A particle in an octomino with two partitions

A · · ·
B C D E
F G H ·

A to H are unit squares. Walls of zero thickness stand between B and F and between C and D. Bound the lowest eigenvalue λ of the continuum −∇² in the lettered region, with ψ = 0 on its walls. Is the five-point finite-difference eigenvalue a bound here?

Bounds are rounded outwards (lower ones down, upper ones up). Gaps and percentages come from the printed bounds.

Enlarging the region lowers λ, so the enclosing 4×3 box gives λ ≥ π²(1/16 + 1/9) ≥ 1.713. Rounding it into a disc of the same area 8 also lowers it (Faber–Krahn), so λ ≥ 2.4048²π/8 ≥ 2.271. Along a wall-to-wall chord of length ℓ, the kinetic energy is at least π²/ℓ² per unit probability. Summed over the axis-parallel chords through a point, 1/ℓ² is 1/9 + 1/4 = 13/36 in G and H; 1/4 + 1/4 = 1/2 in B, C and D; 1/9 + 1 = 10/9 in F; 1/4 + 1 = 5/4 in A and E. So λ ≥ 13π²/36 ≥ 3.564.

The inscribed 3×1 rectangle FGH gives λ ≤ 10π²/9 ≤ 10.97. A better trial state mixes the normalized ground states of four rectangles, each extended by zero: u₁ on FGH (3×1, level 10.97), u₂ on BC (2×1, level 12.34), u₃ on CG (1×2, level 12.34) and u₄ on DH (1×2, level 12.34). Where they overlap, (∫uᵢuⱼ, ∫∇uᵢ·∇uⱼ) is (0.429, 1.54) for u₁u₃; (0.214, 0.767) for u₁u₄; (0.360, 1.78) for u₂u₃. These are rounded to the safe side, and ψ = 10u₁ + 3u₂ + 8u₃ + 3u₄ has ∫ψ² ≥ 280.76 and ∫|∇ψ|² ≤ 2486.74, so λ ≤ 8.858.

Hersch's method gives each shared edge its own number p, and adds p∫ψ² over that edge to the energy on one side and −p∫ψ² on the other, which changes nothing in total. Each square then separates into intervals with these Robin coefficients at their ends (∞ at walls), and λ is at least the lowest square's level. The table gives each interval's two coefficients and its ground state, with rounded constants and coordinates measured within the square, and adds up the exact levels, each rounded down.

square | x ends: ground state | y ends: ground state | level ≥
A | (∞, ∞): sin(πx) | (−2.2, ∞): sinh(2.14(1−y)) | 9.86 − 4.58 = 5.28
B | (∞, −1): x | (∞, 2.2): sin(2.33y) | 5.41
C | (1, ∞): sin(2.03(1−x)) | (−0.5, ∞): sin(1.17(1−y)) | 4.11 + 1.35 = 5.46
D | (∞, 2.2): sin(2.33x) | (−1, ∞): (1−y) | 5.41
E | (−2.2, ∞): sinh(2.14(1−x)) | (∞, ∞): sin(πy) | −4.58 + 9.86 = 5.28
F | (∞, −2.2): sinh(2.14x) | (∞, ∞): sin(πy) | −4.58 + 9.86 = 5.28
G | (2.2, 0.5): sin(1.37x + 0.56) | (∞, 0.5): sin(1.84y) | 1.86 + 3.37 = 5.23
H | (−0.5, ∞): sin(1.17(1−x)) | (∞, 1): sin(2.03y) | 1.35 + 4.11 = 5.46

Hence λ ≥ 5.23, set by G. Subdividing tightens this. Each row below uses the optimal p on its grid for the lower bound, and Rayleigh–Ritz with piecewise biquadratic functions for the upper one. Graded parts grow as 1:3:5:… from both ends.

parts per side | numbers p | functions | lower | upper | gap/upper | time
1 | 7 | 15 | 5.36 | 7.44 | 28% | 5 ms
2 equal | 46 | 93 | 5.94 | 7.18 | 17% | 9 ms
4 equal | 220 | 441 | 6.34 | 7.03 | 9.8% | 20 ms
8 equal | 952 | 1905 | 6.59 | 6.96 | 5.3% | 70 ms
8 graded | 952 | 1905 | 6.74 | 6.90 | 2.3% | 70 ms
16 graded | 3952 | 7905 | 6.837 | 6.886 | 0.71% | 0.3 s

The certificate's 5.23 closes 50% of the gap between the chords' 3.564 and the upper bound 6.886.

On a box, the five-point Laplacian always underestimates λ. On this region it gives, in floating point:

spacing | inner points | eigenvalue | verdict
1/2 | 15 | 7.646 | too high
1/3 | 46 | 7.643 | too high
1/4 | 93 | 7.523 | too high
1/6 | 235 | 7.346 | too high
1/8 | 441 | 7.240 | too high
1/12 | 1045 | 7.126 | too high
1/16 | 1905 | 7.067 | too high
1/24 | 4393 | 7.006 | too high

So it is not a lower bound here.